A moment bootstrap for the extended Hubbard model on the two-leg ladder at n = 2/3

Spin-½ electrons move on an infinite one-dimensional lattice with sites A and B in each cell. Each cell's bonds, with the far end's cell offset in brackets, are of two types:
  α (legs): A–A(1), B–B(1), with t = 1, V = 3
  β (rungs): A–B, with t = 0.5, V = 1.5
Each site has three bonds.

  H = Σ_bonds [−t T_ij + V n_i n_j] + Σ_sites U d_i,

with T_ij = Σ_σ (c†_iσ c_jσ + h.c.), n_i = n_i↑ + n_i↓ and d_i = n_i↑ n_i↓. Here U = 6. There are n = 2/3 electrons per site, or 4/3 per cell, and e is the ground-state energy per site. Which families of operators raise the lower bound on e most?

Bounds on e are rounded outwards (lower ones down, upper ones up). Gaps and percentages come from the rounded bounds.

For any operators O_a, the matrix ⟨O_a† O_b⟩ is positive semidefinite. The expectation values (moments) of a ground state averaged over the symmetries of H obey this. So the least energy of all symmetric moments that do, and that have the given density, is a lower bound, which a sum of squares certifies. Sites are named by position, so B1 is site B of cell 1. The equation of motion
  [c↑(A1), H] = −[c↑(A0) + c↑(A2)] + 6 n↓(A1) c↑(A1) − 0.5 c↑(B1) + 3 [n(A0) + n(A2)] c↑(A1) + 1.5 n(B1) c↑(A1)
suggests which O to try.

Positive density matrices on single bonds, kept throughout, give e ≥ −0.5510. At that optimum the amplitudes g = ⟨c†_i↑ c_j↑⟩ around a site have Σg² = 3 × 0.3315² ≈ 0.330, above Pauli's limit ⟨n↑⟩(1 − ⟨n↑⟩) = 0.333 × 0.667 ≈ 0.222. Operators are taken from windows: those of radius 0 to 3, counted in bonds, around the sites A0 A1 hold 2, 6, 10 and 14 sites. Taking as O every c_i and c†_i in the largest window gives −0.1488. That optimum has Σg² = 2 × 0.272² + 0.090² ≈ 0.156. The site is empty, spin up, spin down or doubly occupied with probabilities 0.481, 0.1855, 0.1855 and 0.148, for which Cauchy–Schwarz allows 0.1855(√0.481 + √0.148)² ≈ 0.216. Adding b_iσ = (2n_i,−σ − 1)c_iσ gives −0.0916. With windows of radius 0, 1, 2 and 3 this bound is −0.5510, −0.1593, −0.1198 and −0.0916.

Upper bounds come from trial states. Uncorrelated sites, filled at random so as to minimize just the on-site terms, have energy 5/3. A Hartree–Fock state in a doubled cell (local spins up to 0.35, a net spin of 0.17 per site, densities that differ by up to 0.95 on equivalent sites) gives e ≤ 0.5544. Matrix-product states of bond dimension 16, 40 and 100 give e ≤ 0.5086, 0.4740 and 0.4609. A gap is the distance from a lower bound to 0.4609, relative to the energy 5/3 − 0.4609 ≈ 1.2058 gained over the uncorrelated sites.

Each round now tries every remaining family and keeps the best. One-site operators fill the window of radius 3, and the others that of radius 2, which has 12 bonds. Here a pair i, j is a bond; a triple i, j, k is any three connected sites; l is two bonds from i; ñ_i = n_i − 1; S is the spin. Adjoints and all spin components are included. The 4-site ρ is the density matrix of the sites A0 B0 A1 B1. A ground state also has ⟨[H, O]⟩ = 0, which is tried for number-conserving O of low degree whose equation needs no new moments. Trials above a size limit were skipped. Each entry is the rise of the rounded lower bound, in percent of the distance 0.5525 from −0.0916 to the upper bound, and 0 stands for anything under 0.05.
family | new moments at first | round 1 | round 2 | round 3 | round 4 | round 5 | round 6
{n_i, n_i², S_i, c†_i c_j} | 149 | 32.6 | 5.8 | 3.5 | 2.4 | 1.8 | 1.2
{c_i c_i, c_i c_j} | 57 | 2.0 | 0 | 0 | 0 | 0 | 0
ñ_i c_j | 105 | 42.8 | kept | kept | kept | kept | kept
S_i c_j | 142 | 3.4 | 12.1 | kept | kept | kept | kept
c†_i c_j c_j | 105 | 1.7 | 4.2 | 5.2 | 4.2 | kept | kept
S_i S_j | 40 | 0 | 0 | 0 | 0 | 0 | 0
S_i b_j | 142 | 1.4 | 3.3 | 3.6 | 2.7 | 2.1 | kept
ñ_i ñ_j c_k | 581 | 0 | 6.6 | 2.1 | 2.3 | not tried | not tried
S_i c_l | 195 | 0.1 | 1.3 | 1.2 | 1.5 | 1.5 | not tried
S_i S_l | 58 | 0 | 0 | 0 | 0 | 0 | 0
4-site ρ | 275 | 19.9 | 8.6 | 6.0 | kept | kept | kept
⟨[H, O]⟩ = 0 | 0 | no equations | no equations | no equations | 0.1 | 0.1 | 0.1
Once ñ_i c_j is in, the gain from S_i c_j grows from 3.4% to 12.1%. Once ñ_i c_j is in, the gain from ñ_i ñ_j c_k grows from 0% to 6.6%. Most of what {n_i, n_i², S_i, c†_i c_j} offered in round 1 is also supplied by ñ_i c_j.

In the ladder each row adds to those above it. The last columns are some uncertified means at one optimum. Sums and limits use their unrounded values.
added | moments | largest matrix | seconds for this solve alone | lower bound | gap | d_i | T_ij on α | n_i n_j on α | T_ij on β | n_i n_j on β | Σg² | its Cauchy–Schwarz limit
bonds only | 18 | 4 | <0.1 | −0.5510 | 84% | 0.096 | 1.326 | 0.142 | 1.326 | 0.142 | 0.330 | 0.221
c_i | 30 | 14 | <0.1 | −0.1488 | 51% | 0.148 | 1.086 | 0.037 | 0.362 | 0.037 | 0.156 | 0.216
b_i | 54 | 28 | <0.1 | −0.0916 | 46% | 0.119 | 1.074 | 0.095 | 0.356 | 0.095 | 0.152 | 0.222
ñ_i c_j | 159 | 52 | 0.1 | 0.1447 | 26% | 0.089 | 0.900 | 0.156 | 0.421 | 0.200 | 0.112 | 0.220
S_i c_j | 357 | 76 | 0.4 | 0.2118 | 21% | 0.077 | 0.860 | 0.184 | 0.405 | 0.217 | 0.103 | 0.216
4-site ρ | 595 | 76 | 1 | 0.2447 | 18% | 0.074 | 0.877 | 0.194 | 0.359 | 0.250 | 0.104 | 0.215
c†_i c_j c_j | 789 | 100 | 2 | 0.2680 | 16% | 0.073 | 0.875 | 0.199 | 0.346 | 0.257 | 0.103 | 0.215
S_i b_j | 1120 | 124 | 4 | 0.2795 | 15% | 0.075 | 0.871 | 0.200 | 0.353 | 0.254 | 0.103 | 0.215
{n_i, n_i², S_i, c†_i c_j} | 1243 | 124 | 4 | 0.2861 | 14% | 0.072 | 0.868 | 0.205 | 0.353 | 0.262 | 0.102 | 0.214

From the bound 0.2861 after round 6, leaving out ñ_i c_j costs 0.0854; c_i costs 0.0838; b_i costs 0.0500; S_i c_j costs 0.0314; c†_i c_j c_j costs 0.0184; 4-site ρ costs 0.0131; S_i b_j costs 0.0084; {n_i, n_i², S_i, c†_i c_j} costs 0.0066.

The gap 0.1748 of the best bound splits among the terms of H by the difference of their uncertified means:
term | coefficient per site | mean in the bound | in the best trial state | part of the gap
d_i | 6 | 0.0719 | 0.0715 | −0.002
T_ij on α bonds | −1 | 0.8682 | 0.8741 | −0.006
n_i n_j on α bonds | 3 | 0.2048 | 0.2445 | 0.119
T_ij on β bonds | −0.25 | 0.3532 | 0.2583 | 0.024
n_i n_j on β bonds | 0.75 | 0.2624 | 0.3163 | 0.040

Result: 0.2861 ≤ e ≤ 0.4609, a gap of 14%. The best mean-field energy found, 0.5544, is too high by 0.0935 to 0.2683.